Example 1. Bounds on the energy as C1–C2–O changes: ketene with its C1–C2–O angle at 180°, in the valence orbitals of 6-31G

Ketene (C₂H₂O, SMILES C=C=O, with its heavy atoms numbered from the left), with its C1–C2–O angle set to 180°. Its nuclei are fixed at these points, in Å:
C1 0.159 1.181 0
C2 −0.013 −0.096 0
O −0.168 −1.247 0
H4 −0.676 1.854 0
H5 1.143 1.608 0
We keep 16 electrons in 14 localized RHF/6-31G valence orbitals, freeze 6 core electrons and leave out everything beyond the span of the intrinsic atomic orbitals (built on a minimal ANO-RCC basis). They are 8 filled and 6 empty valence. We vary C1–C2–O, and find the orbitals anew at each point.

At each point H is the Hamiltonian in those orbitals, defined by its integrals rounded to doubles, and E₀ is its lowest singlet energy, in this finite basis and not the continuum. Energies are in millihartree, measured from −151.64866 hartree. Hartree–Fock means the solution that our iterations reach, which need not be the lowest. Bounds are proved, rounding errors included, and other numbers are only computed. The bounds are rounded outwards, and the windows between them come from the printed numbers. A solve can stop short of its optimum, usually by under 0.1 millihartree, so two solves of the same program can differ slightly.

A lower bound L comes from a semidefinite program that writes H − L as a sum of squares, plus terms that vanish at this electron number and spin. The P, Q and G conditions supply the squares O†O in which O is a sum of terms a_p a_q (P), of terms a†_p a†_q (Q), or of terms a†_p a_q and a constant (G). The T2′ condition supplies (C + u)†(C + u) + (C + v)(C + v)†, whose three-body parts cancel. Here C is a sum of cubic terms a†_p a_q a_r, and u and v are sums of single annihilators. The T1 condition supplies C†C + CC† with C a sum of terms a_p a_q a_r. For a singlet, T1 and T2′ each split by the spin of C, into a doublet and a quartet part. The quartet part of T2′ has no u or v, so it is plain T2. The dual program minimizes the energy over one- and two-electron density matrices that give the vanishing terms a zero mean and no allowed square a negative one. No real state need have these relaxed density matrices. A square's mean is a quadratic form in its coefficients, so each condition says that this form's matrix has no negative eigenvalue. To write it, we normal-order the terms with respect to Hartree–Fock, and count distinct products of spin-orbital operators as orthonormal.

In the tables of lower bounds, each row adds its own conditions to P, Q and G. T2′ there means its doublet part. Some rows restrict the index triples pqr of C, but not u and v. Occupied means filled in Hartree–Fock. Before the bound comes the lowest eigenvalue of the added matrix at the relaxed density matrices of P, Q and G (in the last row, of T1 and the T2 quartet at those of T2′), in thousandths. A negative eigenvalue is a violation, and any above −0.05 is shown as 0.

Upper bounds come from selected-CI trial states of up to about a million determinants. For each state we try two or more choices of orbitals and starting point, suggested by a rough solve with the whole T2′ doublet, and keep the most promising. The number in brackets after each upper bound is the state's second-order perturbation correction, which estimates how far the bound is from the truth, unless the search has missed a lower state. Where a second-order correction has too many terms to sum, we estimate it from a random sample of them. After the rough solve, each solve starts near the trial state's density matrices or from an earlier solution, so a relaxed value that hardly affects the lower bound can stay too close to the trial state's.

To gauge the correlation, we look at some of the strongest pair excitations, which move both electrons of a filled orbital i to an empty one a. Each couples to Hartree–Fock by K = (ia|ia) and lies Δ above it, so mixing in that one alone changes the energy by Δ/2 − √(Δ²/4 + K²). We also test some standard approximations, for the same H, against the bounds, and round them towards the bounds. The Hartree–Fock and coupled-cluster equations have several solutions, and we give the ones that our iterations reach. Our Hartree–Fock solution need not be the lowest, and the approximations' errors depend on it. A leading U means that the method starts from unrestricted Hartree–Fock. Such a method mixes spins, so it may describe a lower state of another spin. We seek an unrestricted Hartree–Fock solution from ten random starts, go on with the most promising, and give it wherever it converges to more than 0.1 below the restricted one. We discard a search that doesn't converge, even if it has already gone far lower.

At 85°, where the nuclei that differ from the full geometry above are at O −1.147 0.159 0.
Hartree–Fock gives 290.7. Our unrestricted search doesn't converge to a solution more than 0.1 lower here, so we discard it, however low it has gone.
Pair excitations: πz(C1–C2) → πz*(C1–C2) has K = 130 and Δ = 719, which give −22.8; σ*(C2–O) → π*(C2–O) has K = 112 and Δ = 875, which give −14.1.
Approximations: MP2 118.9, CCSD 87.2, CCSD(T) 80.9.
The trial state has the natural occupations …, 1.92, 1.87, 0.15, 0.10, …, and gives E₀ ≤ 79.0 (−0.01).
conditions | T2′ triples | lowest eigenvalue | E₀ ≥ | window
P, Q and G alone | 0 | – | 7.2 | 71.8
T1 | – | −21.9 | 40.4 | 38.6
T2 quartet | – | −24.2 | 39.4 | 39.6
T2′ with p empty and q and r occupied, or the reverse | 672 | −16.1 | 22.5 | 56.5
T2′ in full | 2744 | −49.2 | 75.7 | 3.3
T2′, T1 and the T2 quartet | – | −0.5 | 75.7 | 3.3
Too high: MP2 by at least 39.9, CCSD by at least 8.2 and CCSD(T) by at least 1.9.

At 105°, where the nuclei that differ from the full geometry above are at O −1.165 −0.244 0.
Hartree–Fock gives 171.2, and unrestricted 135.3 with ⟨S²⟩ = 1.14.
Pair excitations: π(C2–O) → π*(C2–O) has K = 193 and Δ = 774, which give −45.5; πz(C1–C2) → πz*(C1–C2) has K = 132 and Δ = 750, which give −22.6.
Approximations: MP2 −3.8, CCSD −36.4, CCSD(T) −41.3, UMP2 28.3, UCCSD −12.6, UCCSD(T) −14.8.
The trial state has the natural occupations …, 1.93, 1.86, 0.15, 0.09, …, and gives E₀ ≤ −42.7 (0.00).
conditions | T2′ triples | lowest eigenvalue | E₀ ≥ | window
P, Q and G alone | 0 | – | −105.4 | 62.7
T1 | – | −18.5 | −75.0 | 32.3
T2 quartet | – | −21.4 | −76.6 | 33.9
T2′ with p empty and q and r occupied, or the reverse | 672 | −17.4 | −90.0 | 47.3
T2′ in full | 2744 | −46.0 | −45.2 | 2.5
T2′, T1 and the T2 quartet | – | −0.9 | −45.2 | 2.5
Too high: MP2 by at least 38.9, CCSD by at least 6.3, CCSD(T) by at least 1.4, UMP2 by at least 71.0, UCCSD by at least 30.1 and UCCSD(T) by at least 27.9.

At 125°, where the nuclei that differ from the full geometry above are at O −1.045 −0.63 0.
Hartree–Fock gives 84.4, and unrestricted 79.3 with ⟨S²⟩ = 0.35.
Pair excitations: π(C2–O) → π*(C2–O) has K = 180 and Δ = 867, which give −35.9; πz(C1–C2) → πz*(C1–C2) has K = 128 and Δ = 791, which give −20.2.
Approximations: MP2 −83.6, CCSD −111.1, CCSD(T) −117.0, UMP2 −57.4, UCCSD −111.5, UCCSD(T) −116.1.
The trial state has the natural occupations …, 1.94, 1.89, 0.11, 0.08, …, and gives E₀ ≤ −118.0 (0.00).
conditions | T2′ triples | lowest eigenvalue | E₀ ≥ | window
P, Q and G alone | 0 | – | −173.3 | 55.3
T1 | – | −13.8 | −146.4 | 28.4
T2 quartet | – | −17.0 | −147.6 | 29.6
T2′ with p empty and q and r occupied, or the reverse | 672 | −19.6 | −153.4 | 35.4
T2′ in full | 2744 | −39.0 | −120.1 | 2.1
T2′, T1 and the T2 quartet | – | 0 | −120.1 | 2.1
Too high: MP2 by at least 34.4, CCSD by at least 6.9, CCSD(T) by at least 1.0, UMP2 by at least 60.6, UCCSD by at least 6.5 and UCCSD(T) by at least 1.9.

At 145°, where the nuclei that differ from the full geometry above are at O −0.8 −0.951 0.
Hartree–Fock gives 32.1.
Pair excitations: π(C2–O) → π*(C2–O) has K = 164 and Δ = 965, which give −27.1; πz(C1–C2) → πz*(C1–C2) has K = 125 and Δ = 820, which give −18.6.
Approximations: MP2 −130.7, CCSD −154.6, CCSD(T) −161.1.
The trial state has the natural occupations …, 1.94, 1.92, 0.09, 0.08, …, and gives E₀ ≤ −162.0 (0.00).
conditions | T2′ triples | lowest eigenvalue | E₀ ≥ | window
P, Q and G alone | 0 | – | −213.8 | 51.8
T1 | – | −11.0 | −188.8 | 26.8
T2 quartet | – | −11.9 | −189.7 | 27.7
T2′ with p empty and q and r occupied, or the reverse | 672 | −18.0 | −191.9 | 29.9
T2′ in full | 2744 | −34.2 | −163.8 | 1.8
T2′, T1 and the T2 quartet | – | 0 | −163.8 | 1.8
Too high: MP2 by at least 31.3, CCSD by at least 7.4 and CCSD(T) by at least 0.9.

At 165°, where the nuclei that differ from the full geometry above are at O −0.461 −1.169 0.
Hartree–Fock gives 5.7.
Pair excitations: π(C2–O) → π*(C2–O) has K = 154 and Δ = 1028, which give −22.6; πz(C1–C2) → πz*(C1–C2–O) has K = 124 and Δ = 834, which give −18.0.
Approximations: MP2 −154.3, CCSD −176.4, CCSD(T) −183.2.
The trial state has the natural occupations …, 1.94, 1.94, 0.08, 0.07, …, and gives E₀ ≤ −183.9 (0.00).
conditions | T2′ triples | lowest eigenvalue | E₀ ≥ | window
P, Q and G alone | 0 | – | −233.9 | 50.0
T1 | – | −10.2 | −209.9 | 26.0
T2 quartet | – | −10.6 | −210.9 | 27.0
T2′ with p empty and q and r occupied, or the reverse | 672 | −16.9 | −212.0 | 28.1
T2′ in full | 2744 | −32.0 | −185.6 | 1.7
T2′, T1 and the T2 quartet | – | 0 | −185.6 | 1.7
Too high: MP2 by at least 29.6, CCSD by at least 7.5 and CCSD(T) by at least 0.7.

At 180°.
Hartree–Fock gives 0.0.
Pair excitations: π(C2–O) → π*(C2–O) has K = 152 and Δ = 1045, which give −21.7; πz(C1–C2) → πz*(C1–C2–O) has K = 124 and Δ = 839, which give −17.9.
Approximations: MP2 −159.2, CCSD −180.9, CCSD(T) −187.7.
The trial state has the natural occupations …, 1.95, 1.94, 0.08, 0.07, …, and gives E₀ ≤ −188.4 (0.00).
conditions | T2′ triples | lowest eigenvalue | E₀ ≥ | window
P, Q and G alone | 0 | – | −237.9 | 49.5
T1 | – | −10.0 | −214.1 | 25.7
T2 quartet | – | −10.5 | −215.2 | 26.8
T2′ with p empty and q and r occupied, or the reverse | 672 | −16.5 | −216.1 | 27.7
T2′ in full | 2744 | −31.4 | −190.1 | 1.7
T2′, T1 and the T2 quartet | – | 0 | −190.1 | 1.7
Too high: MP2 by at least 29.2, CCSD by at least 7.5 and CCSD(T) by at least 0.7.

The best bounds put the energy relative to 180° in these intervals.
point | at least | at most
85° | 264.1 | 269.1
105° | 143.2 | 147.4
125° | 68.3 | 72.1
145° | 24.6 | 28.1
165° | 2.8 | 6.2
They prove that 180° is the lowest of these points.

Example 2. Bounds on the energy as C2–H7 changes: thiazole, in the valence orbitals of 6-31G

The definitions and methods carry over from above, with every symbol now referring to this example.

Thiazole (C₃H₃NS, SMILES c1cscn1, with its heavy atoms numbered from the left). Its nuclei are fixed at these points, in Å:
C1 −0.584 −1.29 0
C2 −1.206 −0.082 0
S −0.044 1.186 0
C4 1.194 −0.033 0
N 0.768 −1.24 0
H6 −1.071 −2.247 0
H7 −2.254 0.138 0
H8 2.23 0.24 0
We keep 26 electrons in 23 localized RHF/6-31G valence orbitals, freeze 18 core electrons and leave out everything beyond the span of the intrinsic atomic orbitals (built on a minimal ANO-RCC basis). They are 13 filled and 10 empty valence. We vary C2–H7, and find the orbitals anew at each point.

Energies are in millihartree, measured from −567.15821 hartree.

The charge is the net charge of H7, from intrinsic atomic orbitals (built on a minimal ANO-RCC basis), with each outer orbital counted on its own atom.

Our Hartree–Fock solution need not be the lowest, and the approximations' errors depend on it.

At 1.07 Å.
Hartree–Fock gives 0.0.
Pair excitations: π(C4–N) → π*(C4–N) has K = 134 and Δ = 776, which give −22.5; π(C1–C2) → π*(C1–C2) has K = 123 and Δ = 703, which give −20.9.
Approximations: MP2 −251.3, CCSD −291.0, CCSD(T) −297.0.
The trial state has the natural occupations …, 1.95, 1.92, 0.09, 0.07, … and the charge 0.15, and gives E₀ ≤ −296.3 (−2.2).
conditions | T2′ triples | lowest eigenvalue | E₀ ≥ | window | relaxed charge
P, Q and G alone | 0 | – | −413.2 | 116.9 | 0.14
T1 | – | −14.5 | −365.1 | 68.8 | 0.15
T2 quartet | – | −14.7 | −366.2 | 69.9 | 0.15
T2′ with p occupied | 6877 | −35.9 | −333.5 | 37.2 | 0.15
T2′ in full | 12167 | −53.3 | −302.9 | 6.6 | 0.15
T2′, T1 and the T2 quartet | – | 0 | −302.9 | 6.6 | 0.15
Too high: MP2 by at least 45.0 and CCSD by at least 5.3. Between the bounds or within 0.1 of them: CCSD(T).

At 1.25 Å, where the nuclei that differ from the full geometry above are at H7 −2.429 0.174 0.
Hartree–Fock gives 18.7.
Pair excitations: π(C4–N) → π*(C4–N) has K = 134 and Δ = 775, which give −22.5; π(C1–C2) → π*(C1–C2) has K = 123 and Δ = 702, which give −20.9.
Approximations: MP2 −237.4, CCSD −278.7, CCSD(T) −284.9.
The trial state has the natural occupations …, 1.95, 1.91, 0.09, 0.07, … and the charge 0.13, and gives E₀ ≤ −284.0 (−2.4).
conditions | T2′ triples | lowest eigenvalue | E₀ ≥ | window | relaxed charge
P, Q and G alone | 0 | – | −403.4 | 119.4 | 0.12
T1 | – | −15.3 | −354.5 | 70.5 | 0.12
T2 quartet | – | −15.5 | −355.7 | 71.7 | 0.12
T2′ with p occupied | 6877 | −37.4 | −322.0 | 38.0 | 0.12
T2′ in full | 12167 | −55.4 | −291.0 | 7.0 | 0.12
T2′, T1 and the T2 quartet | – | 0 | −291.0 | 7.0 | 0.12
Too high: MP2 by at least 46.6 and CCSD by at least 5.3. Between the bounds or within 0.1 of them: CCSD(T).

At 1.45 Å, where the nuclei that differ from the full geometry above are at H7 −2.625 0.215 0.
Hartree–Fock gives 59.3.
Pair excitations: σ(C2–H7) → σ*(C2–H7) has K = 162 and Δ = 1048, which give −24.5; π(C4–N) → π*(C4–N) has K = 135 and Δ = 774, which give −22.9.
Approximations: MP2 −202.5, CCSD −246.1, CCSD(T) −252.6.
The trial state has the natural occupations …, 1.94, 1.91, 0.09, 0.07, … and the charge 0.10, and gives E₀ ≤ −251.5 (−2.7).
conditions | T2′ triples | lowest eigenvalue | E₀ ≥ | window | relaxed charge
P, Q and G alone | 0 | – | −373.6 | 122.1 | 0.09
T1 | – | −16.5 | −324.3 | 72.8 | 0.09
T2 quartet | – | −16.7 | −325.6 | 74.1 | 0.09
T2′ with p occupied | 6877 | −38.9 | −291.4 | 39.9 | 0.09
T2′ in full | 12167 | −58.2 | −259.0 | 7.5 | 0.10
T2′, T1 and the T2 quartet | – | 0 | −259.0 | 7.5 | 0.10
Too high: MP2 by at least 49.0 and CCSD by at least 5.4. Between the bounds or within 0.1 of them: CCSD(T).

At 1.75 Å, where the nuclei that differ from the full geometry above are at H7 −2.919 0.276 0.
Hartree–Fock gives 125.7, and unrestricted 120.6 with ⟨S²⟩ = 0.52.
Pair excitations: σ(C2–H7) → σ*(C2–H7) has K = 165 and Δ = 715, which give −36.2; π(C4–N) → π*(C4–N) has K = 135 and Δ = 773, which give −22.9.
Approximations: MP2 −145.7, CCSD −194.1, CCSD(T) −201.2, UMP2 −117.1, UCCSD −192.5, UCCSD(T) −200.4.
The trial state has the natural occupations …, 1.91, 1.89, 0.11, 0.10, … and the charge 0.06, and gives E₀ ≤ −199.9 (−3.0).
conditions | T2′ triples | lowest eigenvalue | E₀ ≥ | window | relaxed charge
P, Q and G alone | 0 | – | −326.7 | 126.8 | 0.04
T1 | – | −19.2 | −276.2 | 76.3 | 0.05
T2 quartet | – | −18.8 | −278.3 | 78.4 | 0.05
T2′ with p occupied | 6877 | −41.5 | −244.6 | 44.7 | 0.05
T2′ in full | 12167 | −61.6 | −208.3 | 8.4 | 0.06
T2′, T1 and the T2 quartet | – | 0 | −208.3 | 8.4 | 0.06
Too high: MP2 by at least 54.2, CCSD by at least 5.8, UMP2 by at least 82.8 and UCCSD by at least 7.4. Between the bounds or within 0.1 of them: CCSD(T) and UCCSD(T).

At 2.10 Å, where the nuclei that differ from the full geometry above are at H7 −3.261 0.348 0.
Hartree–Fock gives 193.9, and unrestricted 154.2 with ⟨S²⟩ = 1.03.
Pair excitations: σ(C2–H7) → σ*(C2–H7) has K = 171 and Δ = 484, which give −54.3; π(C4–N) → π*(C4–N) has K = 135 and Δ = 773, which give −22.9.
Approximations: MP2 −90.5, CCSD −146.7, CCSD(T) −155.2, UMP2 −65.8, UCCSD −142.7, UCCSD(T) −151.6.
The trial state has the natural occupations …, 1.91, 1.78, 0.22, 0.10, … and the charge 0.03, and gives E₀ ≤ −153.4 (−3.4).
conditions | T2′ triples | lowest eigenvalue | E₀ ≥ | window | relaxed charge
P, Q and G alone | 0 | – | −286.7 | 133.3 | 0.00
T1 | – | −21.4 | −233.8 | 80.4 | 0.01
T2 quartet | – | −22.6 | −237.0 | 83.6 | 0.01
T2′ with p occupied | 6877 | −43.7 | −205.4 | 52.0 | 0.01
T2′ in full | 12167 | −68.2 | −162.8 | 9.4 | 0.02
T2′, T1 and the T2 quartet | – | −0.5 | −162.8 | 9.4 | 0.02
Too high: MP2 by at least 62.9, CCSD by at least 6.7, UMP2 by at least 87.6, UCCSD by at least 10.7 and UCCSD(T) by at least 1.8. Between the bounds or within 0.1 of them: CCSD(T).

At 2.55 Å, where the nuclei that differ from the full geometry above are at H7 −3.702 0.44 0.
Hartree–Fock gives 262.1, and unrestricted 169.3 with ⟨S²⟩ = 1.25.
Pair excitations: σ(C2–H7) → σ*(C2–H7) has K = 182 and Δ = 316, which give −83.0; π(C4–N) → π*(C4–N) has K = 135 and Δ = 773, which give −22.9.
Approximations: MP2 −42.9, CCSD −110.5, CCSD(T) −121.6, UMP2 −45.6, UCCSD −107.4, UCCSD(T) −115.7.
The trial state has the natural occupations …, 1.91, 1.58, 0.42, 0.10, … and the charge 0.00, and gives E₀ ≤ −118.7 (−3.8).
conditions | T2′ triples | lowest eigenvalue | E₀ ≥ | window | relaxed charge
P, Q and G alone | 0 | – | −257.7 | 139.0 | −0.02
T1 | – | −28.8 | −202.7 | 84.0 | −0.01
T2 quartet | – | −27.6 | −206.8 | 88.1 | −0.01
T2′ with p occupied | 6877 | −44.7 | −177.4 | 58.7 | −0.01
T2′ in full | 12167 | −75.1 | −129.1 | 10.4 | 0.00
T2′, T1 and the T2 quartet | – | −0.6 | −129.1 | 10.4 | 0.00
Too high: MP2 by at least 75.8, CCSD by at least 8.2, UMP2 by at least 73.1, UCCSD by at least 11.3 and UCCSD(T) by at least 3.0. Between the bounds or within 0.1 of them: CCSD(T).

The best bounds put the energy relative to 1.07 Å in these intervals.
point | at least | at most
1.25 Å | 5.3 | 18.9
1.45 Å | 37.3 | 51.4
1.75 Å | 88.0 | 103.0
2.10 Å | 133.5 | 149.5
2.55 Å | 167.2 | 184.2
They prove that 1.07 Å is the lowest of these points.